Bottom of the lowest band, from local energies, in a one-dimensional lattice without a centre of inversion

A particle in the infinite continuum has H = −∇² + V, where

V = 0.4 C₁ − 0.2 C₂
C₁ = cos x
C₂ = sin 2x

Here x is the position times the lattice's wave number b, and energies are in units of ħ²b²/2m. Bound the least energy E₀, which is measured from V's mean.

Bounds are rounded outwards (lower ones down, upper ones up). Percentages come from the printed numbers.

Term by term V ≥ −(0.4×1 + 0.2×1) = −0.6, and subdividing the cell proves V ≥ v = −0.52. To improve on E₀ ≥ −0.52, write H = (∇ + ∇S)†·(∇ + ∇S) + ε, with S real and periodic. Here ε = V + ∇²S − |∇S|² is the local energy of exp(−S). The first term is nonnegative and annihilates exp(−S), so min ε ≤ E₀ ≤ max ε (Barta).

Build S from C₁ and C₂. Each symmetrized wave C below has −∇²C = tC, so its coefficient in ∇Cᵢ·∇Cⱼ is that in CᵢCⱼ times (tᵢ + tⱼ − t)/2.

wave | t | size at most
C₁ | 1 | 1
C₂ | 4 | 1
C₃ = sin x | 1 | 1
C₄ = cos 2x | 4 | 1
C₅ = sin 3x | 9 | 1
C₆ = cos 4x | 16 | 1

C₁² = 1/2 + (1/2) C₄, so |∇C₁|² = 1/2 − (1/2) C₄
C₁C₂ = (1/2) C₃ + (1/2) C₅, so ∇C₁·∇C₂ = C₃ − C₅
C₂² = 1/2 − (1/2) C₆, so |∇C₂|² = 2 + 2 C₆

For S = s₁C₁ + s₂C₂, ε has mean −0.5 s₁² − 2 s₂², and its terms include C₁ times 0.4 − s₁ and C₂ times −0.2 − 4 s₂.

The coefficients 0.4 and −0.05 would make ∇²S cancel V. Taking just that, S = 0.4 C₁ − 0.05 C₂ gives
ε = −0.085 + 0.04 C₃ + 0.08 C₄ − 0.04 C₅ − 0.005 C₆.
The waves add up to at most 0.16500 in size, so E₀ ≥ −0.2500.

Tuned for the true minimum, S = 0.26 C₁ − 0.048 C₂ gives
ε = −0.038408 + 0.14 C₁ − 0.008 C₂ + 0.02496 C₃ + 0.0338 C₄ − 0.02496 C₅ − 0.004608 C₆.
At x = π, ε ≈ −0.1492, and subdivision proves −0.1542 ≤ ε ≤ 0.140 everywhere.

Since min ε is concave in S, it can be maximized numerically, and then proved by subdivision. The listed waves join S in order of their terms' sizes in the last ε above. The shortfall is measured from the upper end of −0.0807749 ≤ E₀ ≤ −0.0807748, which Ritz's method and a Schur complement give in 55 fully symmetric functions (the ground state is positive, so it has that symmetry).

waves in S | rounded coefficients of C₁, C₂ | E₀ ≥ | relative shortfall | time
C₁ and C₂ | 0.26, −0.049 | −0.1537 | 90% | 9 ms
+ C₃, C₄ | 0.35, −0.038 | −0.1057 | 31% | 19 ms
+ C₅, C₆ | 0.37, −0.044 | −0.0904 | 12% | 15 ms
+ 6 more from the previous row's ε | 0.37, −0.044 | −0.0859 | 6.3% | 19 ms
+ 12 more from the previous row's ε | 0.37, −0.045 | −0.0846 | 4.7% | 37 ms

Second-order perturbation theory gives −0.4²×(1/2)/1 − 0.2²×(1/2)/4 ≈ −0.08500, which is provably too low, by about 5.2% of |E₀|.

Scale V by λ, and compare the first row's bound and relative shortfall with those of the Schur complement on the 5 functions of least t, which lowers λV among the rest to a floor proved afresh for each λ. Barta's bounds use the unrounded coefficients.

λ | E₀ at most | floor of λV | rounded coefficients in S | Barta | Schur
0.25 | −0.0052942121 | −0.13 | 0.090, −0.013 | −0.01387 (162%) | −0.0052942201 (0.00015%)
1 | −0.0807748 | −0.52 | 0.26, −0.049 | −0.1537 (90%) | −0.0807820 (0.0089%)
4 | −0.8857 | −2.08 | 0.59, −0.16 | −1.106 (25%) | −0.8886 (0.33%)
16 | −5.65 | −8.32 | 1.2, −0.41 | −6.01 (6.4%) | −5.98 (5.8%)

The Schur bound is the higher at each of these depths.